Gap of a frustration-free condensate with 3 modes

N bosons with annihilators a, b, c have the Hamiltonian H/N, where H = 2B₁†B₁ + B₂†B₂ + 2B₃†B₃ + B₄†B₄ + 2B₅†B₅ + B₆†B₆ and
B₁ = a² − ab
B₂ = a² − ac
B₃ = a² − b²
B₄ = ab − b²
B₅ = ac − c²
B₆ = b² − bc
Bound the least nonzero level Δ as N → ∞.

All bounds are rounded outwards (lower ones down, upper ones up). The percentage width comes from the printed bounds.

H is a sum of positive terms hᵢⱼ, one for each pair of particles. On monomials in the creation operators it acts by differentiation, and is an integer matrix. Two particles: H = [[10,−2,−1,−4,0,0], [−4,3,0,−2,0,0], [−2,0,3,0,0,−4], [−4,−1,0,8,−1,0], [0,0,0,−2,1,0], [0,0,−2,0,0,4]] on a²,ab,ac,b²,bc,c². So a pair term has norm at most 13.509.

Upper bounds. A condensate φ on which every B vanishes has zero energy. Move one boson to an eigenvector of the weighted sum of ∇B∇Bᵀ/|φ|². That state is an eigenstate of H/N up to an error of order 1/√N, so each nonzero eigenvalue x is at least Δ. For example, by amplitudes a:b:c,
1:1:1 has [[14,−11,−3], [−11,12,−1], [−3,−1,4]]/3, x(3x² − 30x + 47) = 0, so Δ ≤ (15 − 2√21)/3 ≤ 1.945.

Lower bounds. H² sums products of pair terms that coincide (≥ 0), share one particle (T) or are disjoint (R ≥ 0). If T + tR ≥ κH for n particles and some fixed t, averaging over the n-subsets of N particles gives T + tR(n − 3)/(N − 3) ≥ κH(N − 2)/(n − 2). For large N the left side is at most H², so Δ ≥ κ/(n − 2). For n = 3, κ is the least generalized eigenvalue away from the zero mode. On the class of connected states on which H acts:
a³,a²b,a²c,ab²,abc,ac²,b³,b²c,bc²,c³: H = [[30,−4,−2,−4,0,0,0,0,0,0], [−12,16,0,−6,−1,0,−12,0,0,0], [−6,0,16,0,−2,−6,0,−4,0,0], [−12,−6,0,14,−1,0,−6,0,0,0], [0,−2,−4,−2,7,0,0,−2,−4,0], [0,0,−6,0,0,10,0,0,0,−12], [0,−4,0,−2,0,0,24,−2,0,0], [0,0,−4,0,−1,0,−6,10,−2,0], [0,0,0,0,−2,0,0,−2,6,0], [0,0,0,0,0,−4,0,0,0,12]], T = [[630,−116,−66,−84,8,8,72,8,0,0], [−348,226,20,−56,−6,0,−240,18,0,0], [−198,20,164,20,−20,−102,24,−32,8,60], [−252,−56,20,172,−10,0,−138,10,4,0], [48,−12,−40,−20,30,16,24,−4,−24,0], [24,0,−102,0,8,122,0,16,0,−180], [72,−80,8,−46,4,0,396,−50,4,0], [24,18,−32,10,−2,16,−150,44,−10,0], [0,0,8,4,−12,0,12,−10,18,0], [0,0,20,0,0,−60,0,0,0,120]], κ = −1.351
That proves nothing.

Lower bounds on Δ as n grows. Knabe's version uses only the n-particle gap ε and the pair term's norm, and the other columns are κ/(n − 2):
n | largest matrix | gap ε of H ≥ | Knabe (ε − 13.509)/(n − 2) | t = 0 | t = 1 | t = 100 | seconds
3 | 10 | 2.76 | none | fails (≈ −1.4) | fails (≈ −1.4) | fails (≈ −1.4) | 0.01
4 | 15 | 4.977 | none | fails (≈ −0.41) | 0.316 | 1.870 | 0.02
5 | 21 | 7.061 | none | 0.113 | 1.00 | 1.916 | 0.03
7 | 36 | 11.03 | none | 0.680 | 1.46 | 1.931 | 0.03
10 | 66 | 16.89 | 0.422 | 1.08 | 1.65 | 1.9376 | 0.04
15 | 136 | 26.62 | 1.00 | 1.38 | 1.77 | 1.9407 | 0.1
25 | 351 | 46.08 | 1.41 | 1.62 | 1.845 | 1.9426 | 0.6

So 1.9426 ≤ Δ ≤ 1.945, a width of 0.12% of the upper bound. A worst state (uncertified) at n = 25, t = 100 has mean composition 32:33:35%, against 33:33:33% (100% in all before rounding) for the best condensate above.